Band bottom of a body-centred tetragonal array of quantum dots with space group I4₁cd

A particle in the infinite continuum has H = −∇²/(4π²) + V. The cell is spanned by perpendicular vectors of lengths 1, 1 and 1.5, with the extra translation (1/2, 1/2, 1/2). With centres in fractional coordinates, V = −0.8 in balls of radius 0.17 centred at (1/8, 0.3, 0.55), (1/8, 0.7, 0.05), (0.2, 1/8, 0.3), (0.2, 7/8, 0.8), (0.3, 3/8, 0.8), (0.3, 5/8, 0.3), (3/8, 0.2, 0.05) and (3/8, 0.8, 0.55); and V = 0 elsewhere. Bound its least energy E₀.

Bounds are rounded outwards (lower ones down, upper ones up), and each term in a sum's upper bound is rounded up. Percentage widths come from the printed numbers.

The balls fill f = 16×(4π/3)×0.17³/1.5 ≈ 0.219515 of the cell. So ⟨V⟩ ≈ −0.175612, its variance is σ² ≈ 0.10965, and −0.8 ≤ E₀ ≤ −0.1756. Wave vectors are listed in the reciprocal basis, so exp(2πi G·r) is periodic for integers G = (h, j, l) with h + j + l even, and |G|² = h² + j² + (4/9)l². The ground state is periodic, and every wave but the constant has kinetic energy t = |G|² ≥ 13/9. Temple's bound is ⟨V⟩ − σ²/(13/9 − 0.8 − ⟨V⟩) ≥ −0.310. Capping all those t at 13/9 lowers H to 13/9 + V minus 13/9 times the projector on the constant. So E is a lower bound if 13/9 + V − E is positive, with harmonic mean at least 13/9. At E = −0.2757 that mean is 1/(0.219515/(13/9 − 0.5243) + 0.780485/(13/9 + 0.2757)) ≈ 1.44446.

The Fourier coefficients are V(G) = V f F S, where F = 3(sin x − x cos x)/x³ at x = 2π|G| × radius, and S is the mean of exp(−2πi G·r) over the centres. Let w sum |V(G)|² over a set of equivalent G, so that by Parseval the w total σ². Among the first shells, it vanishes for (1, 0, 1), (0, 0, 2), (1, 1, 0) and (1, 0, 3). Off the constant, H ≥ t − 0.8, so by the Schur complement any E below 29/45 with Σ w/(t − 0.8 − E) ≤ ⟨V⟩ − E is a lower bound. Try E = −0.1965, with F and w calculated from unrounded values:

G | count | t | x | F | S | w | w/(t − 0.6035) ≤
(1, 1, 2) | 8 | 34/9 | 2.08 | 0.630 | −0.177 + 0.128i | 0.00468 | 0.00148
(2, 0, 0) | 4 | 4 | 2.14 | 0.612 | −0.405 | 0.007561 | 0.00223
(2, 1, 1) | 16 | 49/9 | 2.49 | 0.502 | 0.516 + 0.051i | 0.03347 | 0.00692
(2, 0, 2) | 8 | 52/9 | 2.57 | 0.478 | 0.327 − 0.238i | 0.009239 | 0.00179

The remaining 0.0547, or 50% of σ², has t ≥ 64/9 and adds at most 0.00841. The total, 0.02083, is under ⟨V⟩ − E ≥ 0.02088, so E₀ ≥ −0.1965, which beats −0.2757.

In real space, cut out a ball of radius 0.21 around each dot, with a free (Neumann) wall, which can only lower the energy. These don't overlap, and H ≥ 0 between them. At E = −0.4324 the radial solution sin(qr)/r has q ≈ 3.809, no node, and u′/u ≈ −0.846 at r = 0.17. The outer solution, with decay rate 4.132 and no slope at the wall, has the lower value −0.847 there. Joined, they make a positive u with Hu ≥ Eu, so E₀ ≥ −0.4324, which is no better than −0.1965.

Now keep all waves below t = Λ, and write [g] for a function's matrix in them. Schur's bound subtracts ([V²] − [V]²)/(Λ − 0.8 − E) from [V]. Capping the kinetic energy at Λ replaces [V] by [1/(Λ + V − E)]⁻¹ − Λ + E, since a positive g is at least [1/g]⁻¹. Either way, E is a lower bound if t plus that matrix has no eigenvalue below E.

waves | Λ | Ritz (upper) | Schur | capped | width/(⟨V⟩ − E₀) | time
1 | 13/9 | −0.17 | −0.30 | −0.28 | 728% | 4 ms
15 | 34/9 | −0.175 | −0.211 | −0.209 | 225% | 4 ms
59 | 64/9 | −0.1868 | −0.1962 | −0.1957 | 59% | 13 ms
153 | 121/9 | −0.1902 | −0.1928 | −0.1928 | 17% | 73 ms
379 | 229/9 | −0.1903 | −0.1916 | −0.1916 | 8.6% | 0.6 s
975 | 421/9 | −0.19073 | −0.19114 | −0.19114 | 2.7% | 8.8 s

So −0.19114 ≤ E₀ ≤ −0.19073. The table's percentages take ⟨V⟩ − E₀ as 0.015118. From 153 waves on, the width falls about as Λ^−1.5. The Ritz state has kinetic energy 0.016, and 26% of its weight in the balls, which fill 22%.

Second-order perturbation theory has Σw/t ≈ 0.00124 + 0.00189 + 0.00615 + 0.00160, plus at most 0.00770. Its energy, in [−0.1942, −0.1864], isn't placed on either side of E₀ by these bounds.

At other strengths:

V scaled by | ⟨V⟩ | capped, one wave | E₀ from 379 waves
−1 | 0.1756 | 0.1193 | [0.1615, 0.1626]
0.25 | −0.0439 | −0.0491 | [−0.04486, −0.04478]
1 | −0.1756 | −0.2757 | [−0.1916, −0.1903]
4 | −0.7024 | −2.2139 | [−1.005, −0.981]